Two strictly correlated electrons in a dot of 13 squares

In the continuous plane, the density ρ is constant on unit squares, listed with their lowest corners: A (0,0) 0.1, B (1,0) 0.05, C (2,0) 0.05, D (0,1) 0.1, E (1,1) 0.1, F (2,1) 0.1, G (3,1) 0.05, H (0,2) 0.25, J (1,2) 0.15, K (2,2) 0.1, L (0,3) 0.6, M (1,3) 0.25, P (2,3) 0.1. Pairs at distance d repel with w = 1/d. V is the least mean repulsion of any plan, a joint distribution of the 2 positions with density ρ.

Bounds on V are rounded outwards (lower ones down, upper ones up). Gaps come from the printed numbers.

With ∫rρ = (2.4, 5.2) and ∫r²ρ ≈ 20.23, the mean d² of a pair is at most about 2(20.23 − 32.8/2) = 7.66, which would need a fixed centre of mass. As w is falling and convex in d², V ≥ 0.361.

A plan on cell centres becomes a continuous one, with the same distances, when all particles slide together across their cells. This one gives V ≤ 0.469:
probability | cells | d² | repulsion, rounded
0.05 | AL | 9 | 0.333
0.05 | AM | 10 | 0.316
0.05 | BL | 10 | 0.316
0.05 | CL | 13 | 0.277
0.1 | DM | 5 | 0.447
0.1 | EL | 5 | 0.447
0.1 | FL | 8 | 0.354
0.05 | GH | 10 | 0.316
0.1 | HM | 2 | 0.707
0.1 | HP | 5 | 0.447
0.15 | JL | 2 | 0.707
0.1 | KL | 5 | 0.447

For a lower bound, take any plan and round each coordinate up or down at random, independently and without bias, to a mesh of spacing h. That adds a variance of h²/6 on average, so if w″ ≤ κ the repulsion rises by at most κh²/6 for each pair and axis, or κh²/3 in all. Lowering 1/d to (3c² − d²)/(2c³) for d < c makes κ = 2/c³. Whatever the plan, each cell's weight goes equally to its corners, giving node occupations m. So for any potential u on the nodes, the rounded plan costs at least the mesh bound, Σmu + min(repulsion − Σu), minimized over all their configurations. For h = 1 and c = 2.4, with an optimal u rounded:
y = 0, x = 0, 1, 2, 3: m = 0.025, 0.0375, 0.025, 0.0125; u = 0.039, 0.056, 0.039, 0
y = 1, x = 0, 1, 2, 3, 4: m = 0.05, 0.0875, 0.075, 0.05, 0.0125; u = 0.13, 0.164, 0.147, 0.076, 0
y = 2, x = 0, 1, 2, 3, 4: m = 0.0875, 0.15, 0.1125, 0.0625, 0.0125; u = 0.221, 0.311, 0.224, 0.129, 0.039
y = 3, x = 0, 1, 2, 3: m = 0.2125, 0.3125, 0.15, 0.05; u = 0.257, 0.348, 0.294, 0.147
y = 4, x = 0, 1, 2, 3: m = 0.15, 0.2125, 0.0875, 0.025; u = 0.2, 0.239, 0.203, 0.112
Rounded down, Σmu is 0.4556 and the minimum is −0.071, with particles at (1, 3) and (1, 3).

Finer meshes, with upper bounds from sliding plans across cells of side h (the best of which stands for V in gap/V), give
h | nodes | c | mesh bound | κh²/3, rounded up | V ≥ | V ≤ | gap/V | time
1 | 22 | 2.4 | 0.384 | 0.049 | 0.335 | 0.469 | 32% | 0.01 s
1/2 | 69 | 2.1 | 0.407 | 0.018 | 0.389 | 0.430 | 9.8% | 0.02 s
1/3 | 142 | 2 | 0.4133 | 0.0093 | 0.4040 | 0.4232 | 4.6% | 0.04 s
1/4 | 241 | 2 | 0.4144 | 0.0053 | 0.4091 | 0.4210 | 2.8% | 0.09 s
1/6 | 517 | 1.9 | 0.4165 | 0.0027 | 0.4138 | 0.4192 | 1.3% | 0.4 s
1/8 | 897 | 1.9 | 0.4168 | 0.0016 | 0.4152 | 0.4186 | 0.81% | 1 s

Averages over the finest plan (uncertified):
one electron in | its partner's position | distance
A, around (0.5, 0.5) | (1.2, 3.2) | 2.9
B, around (1.5, 0.5) | (0.9, 3.4) | 3.0
C, around (2.5, 0.5) | (0.8, 3.1) | 3.1
D, around (0.5, 1.5) | (1.3, 3.6) | 2.3
E, around (1.5, 1.5) | (0.6, 3.7) | 2.4
F, around (2.5, 1.5) | (0.5, 3.4) | 2.8
G, around (3.5, 1.5) | (0.7, 2.9) | 3.1
H, around (0.5, 2.5) | (2.2, 3.3) | 2.3
J, around (1.5, 2.5) | (0.3, 3.2) | 2.1
K, around (2.5, 2.5) | (0.2, 3.2) | 2.4
L, around (0.5, 3.5) | (1.9, 1.7) | 2.5
M, around (1.5, 3.5) | (0.4, 1.6) | 2.3
P, around (2.5, 3.5) | (0.5, 2.7) | 2.3